Is Seidl's plan optimal for three electrons with a softened Coulomb repulsion?

On a continuous line, the unit cells from x = 0 to 6 have constant densities ρ = A 0.2, B 0.3, C 0.4, D 0.6, E 0.9, F 0.6. Pairs at distance d repel with w = 1/√(d² + 6.25). V is the least mean repulsion of any plan, a joint distribution of the 3 positions with density ρ.

Bounds on V are rounded outwards (lower ones down, upper ones up), and percentages come from the printed numbers. Numbers after “at least” are rounded down, and those after “within” up, as is the constant κ.

With ∫xρ = 11 and ∫x²ρ = 47.20, the mean d² of a pair is at most (47.20 − 121/3) ≈ 6.87, which would need a fixed centre of mass. As w is falling and convex in d², V ≥ 0.828.

The running totals of ρ are 0.2, 0.5, 0.9, 1.5, 2.4, 3. Seidl's plan puts particles where they reach t, t + 1 and t + 2, for t uniform in (0, 1), moving linearly through
t | positions | repulsion, at the unrounded positions
0 | 0, 3.17, 4.56 | 0.790
0.2 | 1, 3.5, 4.78 | 0.860
0.4 | 1.67, 3.83, 5 | 0.905
0.5 | 2, 4, 5.17 | 0.923
0.9 | 3, 4.44, 5.83 | 0.961
1 | 3.17, 4.56, 6 | 0.961
Integrating over t gives V ≤ 0.9052690. The plan would be optimal if w were convex in d, but w is concave below d ≈ 1.77. The tangent at d = 3.19 stays under w down to 0, and using it on that stretch makes w convex and gives V ≥ 0.8788831. The two differ because neighbours come within 1.17.

A plan on cell centres becomes a continuous one, with the same distances, when all particles slide together across their cells. This one gives V ≤ 0.9092:
probability | cells | d | repulsion, rounded
0.1 | ADF | 3, 5, 2 | 0.2561 + 0.1789 + 0.3123 = 0.7473
0.1 | AEE | 4, 4, 0 | 0.2120 + 0.2120 + 0.4000 = 0.8240
0.3 | BEE | 3, 3, 0 | 0.2561 + 0.2561 + 0.4000 = 0.9122
0.3 | CDF | 1, 3, 2 | 0.3714 + 0.2561 + 0.3123 = 0.9398
0.1 | CEF | 2, 3, 1 | 0.3123 + 0.2561 + 0.3714 = 0.9398
0.1 | DDF | 0, 2, 2 | 0.4000 + 0.3123 + 0.3123 = 1.0246

For a lower bound, take any plan and round each coordinate up or down at random, independently and without bias, to a mesh of spacing h. That adds a variance of h²/6 on average, so if w″ ≤ κ the repulsion rises by at most κh²/6 for each pair, or κh²/2 in all. Here w″ peaks at d² = 9.375, and κ = 0.013 suffices. Whatever the plan, each cell's weight goes equally to its ends, giving node occupations m. So for any potential u on the nodes, the rounded plan costs at least the mesh bound, Σmu + min(repulsion − Σu), minimized over all their configurations. For h = 1, with an optimal u rounded:
x = 0, 1, 2, 3, 4, 5, 6: m = 0.1, 0.25, 0.35, 0.5, 0.75, 0.75, 0.3; u = 0, 0.0772, 0.1775, 0.2901, 0.3177, 0.2901, 0.1775
Rounded down, Σmu is 0.73557 and the minimum is 0.15439, with particles at 3, 3 and 5.

Finer meshes, with upper bounds from sliding plans across cells of side h (the best of which stands for V in gap/V), give
h | nodes | mesh bound | κh²/2, rounded up | V ≥ | V ≤ | gap/V | time
1 | 7 | 0.8899 | 0.0065 | 0.8834 | 0.9092 | 2.9% | 0.01 s
1/2 | 13 | 0.8968 | 0.0017 | 0.8951 | 0.9017 | 0.73% | 0.01 s
1/4 | 25 | 0.89857 | 0.00041 | 0.89816 | 0.89968 | 0.17% | 0.02 s
1/8 | 49 | 0.89898 | 0.00011 | 0.89887 | 0.89925 | 0.042% | 0.05 s
1/16 | 97 | 0.899076 | 0.000026 | 0.899050 | 0.899146 | 0.011% | 0.2 s
1/32 | 193 | 0.8991020 | 0.0000064 | 0.8990956 | 0.8991191 | 0.0026% | 0.9 s

In the finest mesh plan, particles can coincide, and the centre of mass has variance 0.14, against 0.33 in Seidl's. A particle's mean distance to its nearest neighbour, by its cell, is (uncertified)
cell | A | B | C | D | E | F
Seidl's plan | 2.83 | 2.25 | 1.72 | 1.28 | 1.29 | 1.28
mesh plan | 3.25 | 2.88 | 1.35 | 0.80 | 0.63 | 1.75

The best of these bounds are 0.8990956 ≤ V ≤ 0.8991191, so Seidl's plan is too high by at least 0.68%. Changing the range in w = 1/√(d² + s), and taking the better of the mesh h = 1/16 and the bounds from Seidl's plan:
s | V ≥ | V ≤ | Seidl's plan | which is
1 | 1.35439 | 1.35470 | 1.35470 | within 0.023%, but not proved optimal
2.25 | 1.17969 | 1.17997 | 1.18030 | too high by at least 0.027%
16 | 0.64524 | 0.64528 | 0.65143 | too high by at least 0.95%
56.25 | 0.37941 | 0.37943 | 0.38138 | too high by at least 0.51%